Pairing of 15 active spin-½ fermions in momentum shells of a periodic cube: quasi-spin bounds

The model keeps six levels at ε = 0, 1, 2, 3, 4, 5 (in model units), with room for 1, 6, 12, 8, 6, 24 time-reversed pairs. Of the 15 spin-½ fermions, one in level 6 stays unpaired (seniority 1), and its fixed energy 5 is left out. With p_j pairs in level j, and S₊ = Σ S_j₊ creating a pair in any state,
H = 2 p₂ + 4 p₃ + 6 p₄ + 8 p₅ + 10 p₆ − G S₊S₋, G = 0.25.
Bound the lowest energy E in this sector.

Bounds are rounded outwards (lower ones down, upper ones up), and the terms that go into them to the safe side. Gaps come from the printed numbers, unless stated otherwise.

Blocking leaves Ω = 1, 6, 12, 8, 6, 23 places for 7 pairs. The levels are quasi-spins 1/2, 3, 6, 4, 3, 23/2, with S_j₊S_j₋ = p_j(Ω_j − p_j + 1). The Fermi sea p = (1, 6, 0, 0, 0, 0) gives E ≤ 12 − 0.25·(1·1 + 6·1) = 10.25. The total quasi-spin is ≤ 28, so its Casimir gives S₊S₋ ≤ 7·50 = 350 and E ≥ 12 − 0.25·350 = −75.5. The state φ that attains 350 fills each level to 1/8, and has energy (1/8)·386 − 87.5 ≤ −39.2.

Schur complement. The state φ draws 7 of 56 places without replacement, so its energy variance is (7·49/55)·[3188/56 − (386/56)²] ≤ 58.73. Orthogonal to φ the quasi-spin is ≤ 27, so S₊S₋ ≤ 6·49 and H ≥ 12 − 0.25·294 = −61.5. The lower root of (−39.25 − E)(−61.5 − E) = 58.73 gives E ≥ −63.9.

Cooper pairs as bosons. Since p_j ≥ S_j₊S_j₋/Ω_j, Cauchy–Schwarz shows that each pair has at least the energy z, for any z < 0 with G Σ Ω_j/(2ε_j − z) ≤ 1. At z = −7.83 that sum is 0.25·(1/7.83 + 6/9.83 + 12/11.83 + 8/13.83 + 6/15.83 + 23/17.83) < 1, so E ≥ 7·(−7.83) ≥ −54.9.

Two-level pieces. Write H as a sum of five pieces, each with one step of the spectrum and a share of G, so that E is at least the sum of their minima. With q pairs above level k, a piece is tridiagonal in q, for two quasi-spins that Perron–Frobenius makes maximal.
k | piece | quasi-spins | q | lowest ≥
1 | 2 q − 0.025 S₊S₋ | 1/2, 55/2 | 6 to 7 | 4.28
2 | 2 q − 0.0575 S₊S₋ | 7/2, 49/2 | 0 to 7 | −9.10
3 | 2 q − 0.06 S₊S₋ | 19/2, 37/2 | 0 to 7 | −13.60
4 | 2 q − 0.0575 S₊S₋ | 27/2, 29/2 | 0 to 7 | −14.74
5 | 2 q − 0.05 S₊S₋ | 33/2, 23/2 | 0 to 7 | −13.60
Piece 1 has diagonal (4.475, 5.425) and off-diagonal −0.025·(√343). Shifted by −4.28, its pivots are 0.195, 0.046 > 0.
Piece 2 has diagonal (−0.4025, −1.5075, −2.3825, −3.0275, −3.4425, −3.6275, −3.5825, −3.3075) and off-diagonal −0.0575·(√343, √1152, √2115, √2944, √3375, √3168, √2107). Shifted by 9.10, its pivots are 8.70, 7.46, 6.21, 4.95, 3.69, 2.45, 1.24, 0.17 > 0.
Piece 3 has diagonal (−5.46, −5.26, −4.82, −4.14, −3.22, −2.06, −0.66, 0.98) and off-diagonal −0.06·(√3367, √6048, √7875, √8704, √8415, √6912, √4123). Shifted by 13.60, its pivots are 8.14, 6.85, 5.60, 4.40, 3.26, 2.24, 1.83, 6.5 > 0.
Summing all five, E ≥ −46.76.

Barta. No off-diagonal element of H is positive, so E is at least the least local energy Hψ/ψ of any ψ > 0. With the amplitude Π x_j^p_j on each placement of the 7 pairs, Hψ/ψ = Σ 2ε_j p_j − G[7 + (Σ p_j/x_j)(Σ (Ω_j − p_j) x_j)]. For x = 1, 0.8216, 0.6807, 0.5822, 0.5085, 0.4515, the five lowest of the 538 fillings p and the highest are
(0, 0, 0, 0, 0, 7): 70 − 0.25·(7 + 15.504·29.0306) ≥ −44.28
(0, 0, 0, 0, 6, 1): 58 − 0.25·(7 + 14.015·28.6886) ≥ −44.27
(0, 0, 0, 7, 0, 0): 42 − 0.25·(7 + 12.024·28.1157) ≥ −44.27
(1, 6, 0, 0, 0, 0): 12 − 0.25·(7 + 8.303·26.2615) ≥ −44.27
(1, 0, 6, 0, 0, 0): 24 − 0.25·(7 + 9.81446·27.1069) ≥ −44.26
(1, 2, 0, 0, 0, 4): 44 − 0.25·(7 + 12.294·27.7419) ≥ −43.02
So E ≥ −44.28.

The projected BCS state (S₁₊ + 0.82 S₂₊ + 0.69 S₃₊ + 0.59 S₄₊ + 0.51 S₅₊ + 0.45 S₆₊)⁷|blocked⟩/7! has a squared norm of about 142939, the t⁷ coefficient of (1 + t) (1 + 0.6724 t)⁶ (1 + 0.4761 t)¹² (1 + 0.3481 t)⁸ (1 + 0.2601 t)⁶ (1 + 0.2025 t)²³. It has ⟨p⟩ ≈ 0.300, 1.33, 2.00, 1.01, 0.584, 1.78 and, from unrounded values, Σ 2ε_j⟨p_j⟩ ≤ 39.1578 and ⟨S₊S₋⟩ ≥ 331.2988, so E ≤ 39.1578 − 0.25·331.2988 ≤ −43.666. Barta's least and greatest local energies Hψ/ψ for a converged ψ > 0 (538 components, 30 ms) give −43.669 ≤ E ≤ −43.668, with ⟨p⟩ ≈ 0.298, 1.33, 1.99, 1.01, 0.588, 1.79. That upper bound is a gain of 53.918 on the sea, of which this projected state misses 0.0037%.

The column G = 0.25 gives the gap from each lower bound above to −43.668, as a share of that gain. The other two use their own gains, and retuned, unrounded bounds.
method | G = 0.0625 | G = 0.25 | G = 1 | time
Casimir | 977% | 59% | 11% | <1 ms
Schur | 887% | 38% | 0.51% | <1 ms
bosons | 190% | 21% | 6.2% | 0.2 s
two-level pieces | 191% | 5.7% | 0.22% | 90 ms
Barta | 83% | 1.1% | 0.043% | 60 ms